Grand potential of free fermions on the stacked kagome lattice at T = 1/4

The infinite stacked kagome lattice has sites A, B and C in each cell (r₁,r₂,r₃). The bonds are A–A(0,0,1), A–B, A–B(−1,0,0), A–C, A–C(0,−1,0), B–B(0,0,1), B–C, B–C(1,−1,0), C–C(0,0,1) and their translates, where a bare letter means cell 0. Spinless fermions hop with the one-particle matrix h, whose elements are −1 on every bond, with site energies 1 on A and −1 on B, C measured from the chemical potential. With Boltzmann's constant 1, bound W = −1/6 − T ln 2 − Ω, where Ω is the grand potential per site.

Bounds are rounded outwards (lower ones down, upper ones up), and the gaps between them come from the printed numbers.

Over h's eigenvalues ε, Ω = ⟨ε⟩/2 − T⟨ln 2cosh(ε/2T)⟩. So W is the mean of g(x) = (1/4) ln cosh(2√x) over the spectrum of x = h². As a sum of T ln(1 + x/ν²) over Matsubara frequencies ν, g has derivatives of alternating sign. The largest absolute row sum of h is 7, so x ≤ 49.

Summing the squares in a row of hᵏ gives the diagonal of h²ᵏ.
At A, h²: 7×1² = 7; h⁴: 7² + 10×2² + 14×1² = 103; h⁶: 2×18² + 4×15² + 7² + 38×3² + 2×2² + 18×1² = 1965; h⁸: 103² + 8×48² + 2×34² + 4×33² + 4×28² + 4×25² + 2×16² + 8×12² + 4×8² + 30×6² + 46×4² + 4×3² + 2×2² + 18×1² = 45143.
At B and C, h²: 7×1² = 7; h⁴: 7² + 2×3² + 10×2² + 12×1² = 119; h⁶: 19² + 2×18² + 2×17² + 2×15² + 4×9² + 2×5² + 36×3² + 2×2² + 14×1² = 2757.

For k = 0, 1, …, the moments mₖ = ⟨xᵏ⟩ begin 1, 7, 341/3, 2493, 64663, 5606251/3, 174325367/3, 5703625333/3. The means of (49 − x)xᵏ begin 42, 688/3, 9230/3, 57494, 3899210/3, 100380932/3.

A Gauss, Radau or Lobatto rule replaces the spectrum by a few weighted nodes with the same moments up to order K, fixing none, one or both ends of x's range as nodes. The others are the roots of a polynomial that is orthogonal under the weight which vanishes at those ends. The rule integrates a Hermite interpolant of g, whose remainder has one sign, so rules with a node at 0 give lower bounds and the others upper bounds.
K = 1: Lobatto gives (6/7) g(0) + (1/7) g(49), so W ≥ 0.475.
   Gauss gives g(7), so W ≤ 1.150.
K = 2: Radau gives (194/341) g(0) + (147/341) g(341/21), so W ≥ 0.793.
   Radau gives 0.9646 g(344/63) + (97/2743) g(49) ≈ 0.960 + 0.118, so W ≤ 1.078.
K = 3: Lobatto gives 0.5083 g(0) + 0.4804 g(4615/344) + 0.01133 g(49) ≈ 0 + 0.7965 + 0.0377, so W ≥ 0.834.
   Gauss, from the roots of 291x² − 7638x + 20389, gives 0.80292 g(3.0160) + 0.1971 g(23.23) ≈ 0.5583 + 0.4408, so W ≤ 1.000.
K = 4: Radau, from the roots of 20389x² − 761715x + 5107404, gives 0.40979 g(0) + 0.497953 g(8.75848) + 0.092260 g(28.60) ≈ 0 + 0.6506 + 0.2307, so W ≥ 0.881.
   Radau, from the roots of 172409x² − 3845623x + 8368679, gives 0.7459035 g(2.443933) + 0.249622 g(19.8613) + 0.0044743 g(49) ≈ 0.454142 + 0.512977 + 0.014885, so W ≤ 0.983.
K = 5: Lobatto, from the roots of x² − 32.581x + 186.40, gives 0.3759 g(0) + 0.49280 g(7.403) + 0.12933 g(25.18) + 0.0019441 g(49) ≈ 0 + 0.585 + 0.302 + 0.006, so W ≥ 0.893.
   Gauss, from the roots of 3139423x³ − 151110195x² + 1674215448x − 2369897510, gives 0.6402 g(1.654) + 0.3122 g(14.09) + 0.04758 g(32.39) ≈ 0.302 + 0.532 + 0.127, so W ≤ 0.961.

Gaps are relative to the last row's midpoint, W ≈ 0.933, and some odd K are skipped.
K | W ≥ | W ≤ | gap/W
6 | 0.911 | 0.956 | 4.8%
7 | 0.915 | 0.947 | 3.4%
8 | 0.922 | 0.944 | 2.4%
10 | 0.927 | 0.939 | 1.3%
12 | 0.9299 | 0.9359 | 0.64%
14 | 0.9312 | 0.9344 | 0.34%
These rules and 14 exact moments took 0.5 s. The high-temperature series begins 7/2 − 341/9 + 4432/5 − 8794168/315 ≈ −27066, with growing terms. At K = 8, knowing only x ≤ 98 gives W ≤ 0.946, and having no ceiling W ≤ 0.947, which multiply the gap by 1.1 and 1.1.

Now reverse the hopping's sign on the A–C(0,−1,0) bonds.
At A, h²: 7×1² = 7; h⁴: 7² + 10×2² + 14×1² = 103; h⁶: 2×18² + 2×15² + 2×13² + 11² + 34×3² + 22×1² = 1885.
At B and C, h²: 7×1² = 7; h⁴: 7² + 3² + 10×2² + 13×1² = 111; h⁶: 2×18² + 17² + 3×15² + 13² + 2×9² + 34×3² + 20×1² = 2269.
The moments become 1, 7, 325/3, 2141, 47159, 1106697, …, first differing at m₂. With the same K for both models, it takes K = 10 to prove that this lowers Ω, by W ≥ 0.942 against the old bound, W ≤ 0.939.